C–H stretches of methyl cyanoformate with 3 quanta

In methyl cyanoformate (SMILES COC(=O)C#N), with the dihedral O–C–O–C near 0°, take 3 C–H bonds that share their C atom, and no other motion. With Δrᵢ a bond's extension and Morse parameters a = (1.91, 1.94, 1.94) Å⁻¹, let xᵢ = aᵢΔrᵢ ∈ ℝ, pᵢ = −i∂/∂xᵢ and yᵢ = 1 − exp(−xᵢ). Masses, angles and B3LYP/def2-SVP force constants, rounded, give in cm⁻¹

H = 66.1p₁² + 68.2(p₂² + p₃²) − 3.67(p₁p₂ + p₁p₃) − 3.43p₂p₃ + 38100y₁² + 35800(y₂² + y₃²) + 240(y₁y₂ + y₁y₃) + 340y₂y₃.

With eigenvalues E₀ ≤ E₁ ≤ … counted by multiplicity, enclose the cluster E₁₀ to E₁₉, in which the bonds share 3 quanta. All claims are about this model, not about experiment.

Bounds, including derived ones and the highest Ritz value, are rounded outwards (lower ones down, upper ones up), and the fraction paid for each cross term is rounded up. Percentages come from the printed numbers.

Uncoupled, the Morse levels are 3173.900(v + ½) − 66.1(v + ½)² for bond 1 and 3125.098(v + ½) − 68.2(v + ½)² for bonds 2, 3. In products of those states the cluster's diagonal energies are 13391.6 for |300⟩; 13604.0 for |210⟩, |201⟩; 13546.9 for |120⟩, |102⟩; 13683.9 for |111⟩; 13220.3 for |030⟩, |003⟩; 13494.4 for |021⟩, |012⟩. Moving one quantum gives elements such as ⟨300|H|210⟩ = −57.4, ⟨210|H|201⟩ = −29.8, ⟨210|H|120⟩ = −66.2, ⟨210|H|111⟩ = −48.5 and ⟨120|H|111⟩ = −40.7; for harmonic bonds 1 and 2 with a single quantum it would be −1.835·23.45 + 120/23.45 = −37.9, where 23.45 is the geometric mean of √(38100/66.1) and √(35800/68.2). The eigenvalues of this block are the usual local-mode estimate, and are not bounds.

To count levels, pay for each cross term out of its two squares (2|ab| ≤ a² + b²). That leaves (0.944, 0.946, 0.946) of the pᵢ² terms and (0.992, 0.991, 0.991) of the yᵢ² terms, so H is at least a sum of Morse oscillators with levels 3071.391(v + ½) − 62.3984(v + ½)² for bond 1 and 3025.841(v + ½) − 64.5172(v + ½)² for bonds 2, 3. It gives E₁₀ ≥ 12816.9, which is 375 too low. But it has just 20 states with at most 3 quanta, and the lowest of the others, |004⟩, proves E₂₀ ≥ 15326.6.

That is 1591 above the highest Ritz value in those 20 products, 13735.66, so Temple's inequality, with that Ritz vector's variance, gives E₁₉ ≥ 13725.94. For the other levels it would divide by spacings inside the cluster. Lehmann's method needs only the outer gap: if (H − λ)(H − 15326.6) is negative on a j-dimensional space, then E_(20−j) > λ. The table gives the distance between Lehmann's and Ritz's bounds before rounding (but with their floating-point margins), for three levels and for the widest in the cluster, which is also given relative to the cluster's spread of 542.

quanta in the basis | functions | E₀ | E₁₀ | E₁₉ | widest | widest/spread | time
≤ 3 | 20 | 0.0044 | 11 | 9.6 | 16 | 3.0% | 50 ms
≤ 5 | 56 | 5.5×10⁻⁵ | 1.8 | 1.4 | 2.3 | 0.42% | 100 ms
≤ 7 | 120 | 1.9×10⁻⁶ | 0.033 | 0.028 | 0.038 | 0.0070% | 200 ms
≤ 9 | 220 | 8.7×10⁻⁷ | 0.0013 | 0.00079 | 0.0014 | 0.00026% | 800 ms

The best enclosures are 4660.73350 ≤ E₀ ≤ 4660.73351 and the following. The last column is the Ritz state's weight on products with all quanta in one bond, uncertified.

level | enclosure | block's eigenvalue | which is | weight
E₁₀ | [13191.3990, 13191.4005] | 13195.02 | too high | 0.89
E₁₁ | [13199.2806, 13199.2821] | 13202.70 | too high | 0.94
E₁₂ | [13348.0848, 13348.0862] | 13352.13 | too high | 0.76
E₁₃ | [13415.4248, 13415.4262] | 13419.52 | too high | 0.18
E₁₄ | [13506.9943, 13506.9956] | 13510.49 | too high | 0.05
E₁₅ | [13508.2512, 13508.2524] | 13511.91 | too high | 0.11
E₁₆ | [13563.1518, 13563.1527] | 13565.51 | too high | 0.004
E₁₇ | [13638.1806, 13638.1817] | 13640.56 | too high | 0.05
E₁₈ | [13671.4310, 13671.4319] | 13673.58 | too high | 0.002
E₁₉ | [13732.9692, 13732.9701] | 13735.37 | too high | 0.01

The same calculation encloses the lower clusters. The lowest 3 levels of a cluster span [131.13, 131.14] with 1 quantum, [118.27, 118.28] with 2 and [156.68, 156.69] with 3.

Gaps and ratios use the printed bounds unless stated. Intermediate decimals and uncertified values are each rounded from full precision.